Two bosons and an impurity in a one-dimensional trap

Two identical bosons A of mass 3 and an atom B of mass 4 move on a continuous line, each in a harmonic trap with ħ = ω = 1. Pairs repel by gδ(x − x′), with g(AA) = 1 and g(AB) = 1. E is the third level of even parity of the internal motion, without the centre of mass's ½.

Bounds are rounded outwards (lower ones down, upper ones up). Gaps come from the printed numbers.

In mass-scaled coordinates this is a plane oscillator, where a pair of reduced mass μ makes a δ line of strength γ = g√μ: 1√(3/2) = 1.2247 for AA and 1√(12/7) = 1.3093 for AB. Each ordering fills a wedge of angle φ, with cos²φ = (3/2) × (12/7)/3² = 2/7 (57.688°) for AAB and cos²φ = (12/7) × (12/7)/4² = 9/49 (64.623°) for ABA. Free levels are 1, 3, 3, 5, 5, 5, 7, 7, …, and hard cores on all three pairs give 3 + 180°/64.623° in ABA, so 3 ≤ E ≤ 5.786.

In the free states with (2, 0) and (0, 2) quanta along and across AA, √π V = 1.2247 × [[1, 0], [0, 1/2]] + 2 × 1.3093 × [[33/98, 15/49], [15/49, 27/49]] ≈ [[2.106, 0.802], [0.802, 2.055]], with eigenvalues 1.278 and 2.883, so first order estimates 3 + 2.883/√π = 4.627.

Weinstein weakens each line by letting it act on only n Hermite modes. With G their free resolvent, each negative eigenvalue of 1/γ + G(ε) is a level lifted above ε. Take ε = 3.71 and the mode exp(−x²/2), which leaves 3.21 for the motion across. On one line G = Γ(−1.355)/2Γ(−0.855) = −0.1922. Between lines √π G = Σⱼ C(2j, j) 4⁻ʲ cos²ʲφ/(2j + 1 − ε):
AA and AB: −1/2.71 − (1/7)/0.71 + (3/98)/1.29 + (5/686)/3.29 + (5/2744)/5.29 + …, so the whole series gives G = −0.3068
AB and the other AB: −1/2.71 − (9/98)/0.71 + (243/19208)/1.29 + 0.00194/3.29 + 0.000311/5.29 + …, so G = −0.2753.
On AA and the normalized sum of the AB modes (whose coupling to AA gains √2), 1/γ + G = [[0.8165 − 0.1922, −0.4339], [−0.4339, 0.7638 − 0.1922 − 0.2753]], with eigenvalues −0.0036 and 0.924. Of three free levels under 3.71, two can stay, so E ≥ 3.71. At 3.76, [[0.662, −0.417], [−0.417, 0.343]] lifts zero of three, too few.

Rayleigh–Ritz with polynomials in each wedge's polar coordinates gives upper bounds. Gaps are relative to the shift from 3, about 1.15.
n | trial functions | lower | upper | gap | time
1 | hard cores | 3.71 | 5.79 | 181% | 70 ms
2 | 15 | 3.97 | 4.30 | 29% | 70 ms
4 | 45 | 4.136 | 4.153 | 1.5% | 90 ms
8 | 91 | 4.1489 | 4.1522 | 0.29% | 0.13 s
16 | 191 | 4.15126 | 4.15217 | 0.079% | 0.23 s
32 | 305 | 4.15188 | 4.15217 | 0.025% | 0.50 s
So 4.15188 ≤ E ≤ 4.15217. Eight modes give 3.764 without AA (whose trial ⟨V⟩ is 0.246) and 3.447 without AB (whose trial ⟨V⟩ is 0.526).

The same methods enclose the other low levels of this symmetry.
level | free | bounds (lower at n = 8) | all cores hard
lowest | 1 | [2.3195, 2.3209] | 1 + 180°/64.623° ≈ 3.785 in ABA
second | 3 | [3.440387, 3.440390] | 1 + 180°/57.688° ≈ 4.120 in AAB
fourth | 5 | [5.382282, 5.382289] | 3 + 180°/57.688° ≈ 6.120 in AAB
fifth | 5 | [5.670726, 5.670727] | 1 + 360°/57.688° ≈ 7.240 in AAB
sixth | 5 | [6.0306, 6.0364] | 5 + 180°/64.623° ≈ 7.785 in ABA

Scaling all couplings:
g(AA), g(AB) | lower at n = 16 | upper
0.1, 0.1 | 3.1573042 | 3.1573091
0.5, 0.5 | 3.68363 | 3.68394
2, 2 | 4.7107 | 4.7121
10, 10 | 5.58412 | 5.58428